Thermal correlation of the spin-½ transverse-field Ising model on the square lattice with two types of bond at T = 6

The infinite square lattice has a site at each integer (x,y). Sites that differ by (1,0) share a bond of type 1, and those that differ by (0,1) share a bond of type 2. Each site has Pauli matrices X, Y, Z, and H is the sum of XᵢXⱼ over bonds of type 1, −(1/2) XᵢXⱼ over bonds of type 2 and −3 Zᵢ over sites. Bound ⟨X₁X₂⟩, where spin 1 is on the site at (0,0) and spin 2 is on the site at (1,0), in any equilibrium state at temperature T = 6 that has all of H's symmetries.

Bounds are rounded outwards (lower ones down, upper ones up), unless marked "about". Gaps come from the printed numbers.

In equilibrium no local operator a can lower the free energy, which gives the energy–entropy balance ⟨a†[H,a]⟩/T ≥ ⟨a†a⟩ ln(⟨a†a⟩/⟨aa†⟩). The right side is convex, and so at least its tangent (1 + t)⟨a†a⟩ − c⟨aa†⟩ whenever c ≥ eᵗ.

Number the nearby sites 3 = (−1,0), 4 = (0,1), 5 = (0,−1), 6 = (2,0), 7 = (1,1), 8 = (1,−1). Then [H, X₁] = −6iY₁ and [H, Z₁] = −2iY₁X₂ − 2iY₁X₃ + iY₁X₄ + iY₁X₅, and so on. Symmetry, with complex conjugation, reduces the averages needed below to m₁ = ⟨X₁X₂⟩, m₂ = ⟨Z₁Z₂⟩, m₃ = ⟨Z₁⟩, m₄ = ⟨Y₁Y₂⟩, m₅ = ⟨X₁X₄⟩, m₆ = ⟨Z₁X₂X₃⟩, m₇ = ⟨Z₁X₂X₄⟩, m₈ = ⟨X₂X₃⟩ and m₉ = ⟨X₂X₄⟩. Each inequality is scaled to whole numbers.

For a lower bound:
a = Z₂ − X₁X₂ + Z₁ has ⟨a†a⟩ = 3 + 2m₂, ⟨aa†⟩ = 3 + 2m₂ and ⟨a†[H,a]⟩ = 4m₁ + 8m₃ − 8m₄ + 4m₅ − 4m₆ + 4m₇, and with t = 0, c = 1 gives m₁ + 2m₃ − 2m₄ + m₅ − m₆ + m₇ ≥ 0.
a = Z₂ − iX₁Y₂ + iY₁X₂ − Z₁ has ⟨a†a⟩ = 4 − 4m₁ − 4m₂ − 4m₄, ⟨aa†⟩ = 4 + 4m₁ − 4m₂ + 4m₄ and ⟨a†[H,a]⟩ = 8 − 16m₁ − 8m₂ − 8m₄ + 8m₅ + 8m₈ − 8m₉, and with t = 1, c = 11/4 gives 13 + 49m₁ − 13m₂ + 53m₄ + 4m₅ + 4m₈ − 4m₉ ≥ 0.
a = X₂ − iY₂ + iY₁ − Z₁X₂ has ⟨a†a⟩ = 4 − 2m₁ − 2m₂ − 2m₄, ⟨aa†⟩ = 4 + 2m₁ + 2m₂ − 4m₃ − 2m₄ and ⟨a†[H,a]⟩ = 16 − 18m₁ − 16m₂ + 10m₃ − 10m₄ + 6m₅ − 2m₆ + 2m₇ + 4m₈ − 4m₉, and with t = 3/2, c = 9/2 gives 32 + 33m₁ + 34m₂ − 49m₃ − 17m₄ + 3m₅ − m₆ + m₇ + 2m₈ − 2m₉ ≥ 0.
Stationarity, ⟨[H, X₁Y₂]⟩ = 0, gives 3m₁ + m₃ − 3m₄ + m₆ − m₇ = 0.
Added with weights 17, 2, 1, 18, these make 58 + 202m₁ + 8m₂ + 3m₃ + m₄ + 28m₅ + 10m₈ − 10m₉ ≥ 0. As no m exceeds 1 in size, m₁ ≥ −59/101, about −0.584.

For an upper bound:
a = Z₂ + X₁X₂ + Y₁Y₂ + Z₁ has ⟨a†a⟩ = 4, ⟨aa†⟩ = 4 and ⟨a†[H,a]⟩ = −12m₁ + 4m₄ + 8m₅ + 8m₆ − 8m₇, and with t = 0, c = 1 gives −3m₁ + m₄ + 2m₅ + 2m₆ − 2m₇ ≥ 0.
a = Z₂ + X₁X₂ + iX₁Y₂ + Z₁ has ⟨a†a⟩ = 4 + 2m₁ + 2m₂ − 2m₃ − 2m₄, ⟨aa†⟩ = 4 − 2m₁ + 2m₂ + 2m₃ + 2m₄ and ⟨a†[H,a]⟩ = −16 − 24m₁ − 16m₂ + 28m₃ + 16m₄ + 6m₅ + 4m₆ − 4m₇ − 4m₈ + 4m₉, and with t = −1/8, c = 23/26 gives −410 − 1173m₁ − 413m₂ + 1277m₃ + 965m₄ + 156m₅ + 104m₆ − 104m₇ − 104m₈ + 104m₉ ≥ 0.
a = Z₂ + iX₁Y₂ − iY₁X₂ − Z₁ has ⟨a†a⟩ = 4 + 4m₁ − 4m₂ + 4m₄, ⟨aa†⟩ = 4 − 4m₁ − 4m₂ − 4m₄ and ⟨a†[H,a]⟩ = −8 − 16m₁ + 8m₂ − 8m₄ + 8m₅ − 8m₈ + 8m₉, and with t = 1/4, c = 9/7 gives −25 − 269m₁ + 25m₂ − 241m₄ + 28m₅ − 28m₈ + 28m₉ ≥ 0.
The positive operator (1 − X₂X₄)(1 − X₁X₄) gives 1 + m₁ − m₅ − m₉ ≥ 0.
Stationarity, ⟨[H, X₁Y₂]⟩ = 0, gives −3m₁ − m₃ + 3m₄ − m₆ + m₇ = 0.
Added with weights 512, 1, 20, 637, 1115, these make −273 − 10797m₁ + 87m₂ + 162m₃ + 2m₄ + 1103m₅ + 13m₆ − 13m₇ − 664m₈ + 27m₉ ≥ 0. As no m exceeds 1 in size, m₁ ≤ 1798/10797, about 0.167.

Imposing this for every a on k connected sites, at 12 equally spaced t up to ±1.375, with stationarity and positive density matrices on k + 1 sites, is a semidefinite program. Gaps are relative to the size of the last interval's midpoint, −0.156.
k | shapes of k sites | unknown averages | m₁ ≥ | m₁ ≤ | gap | time
1 | 1 | 7 | −0.965 | 0.453 | 909% | 0.08 s
2 | 2 | 33 | −0.263 | −0.069 | 124% | 0.2 s
3 | 3 | 241 | −0.200 | −0.112 | 56% | 4 s

At k = 3, the range is [−0.730, 0.730] without the balance inequalities, [−0.371, −0.109] with only the negative t, [−0.209, −0.090] with only the positive t, and [−0.211, −0.108] with four t up to ±1.125. Leaving out stationarity gives [−0.238, −0.081]. At other temperatures, with the t spaced to suit, it is [−0.045, −0.038] at T = 24, [−0.095, −0.070] at T = 12, [−0.347, −0.138] at T = 3 and [−0.383, −0.133] at T = 3/2.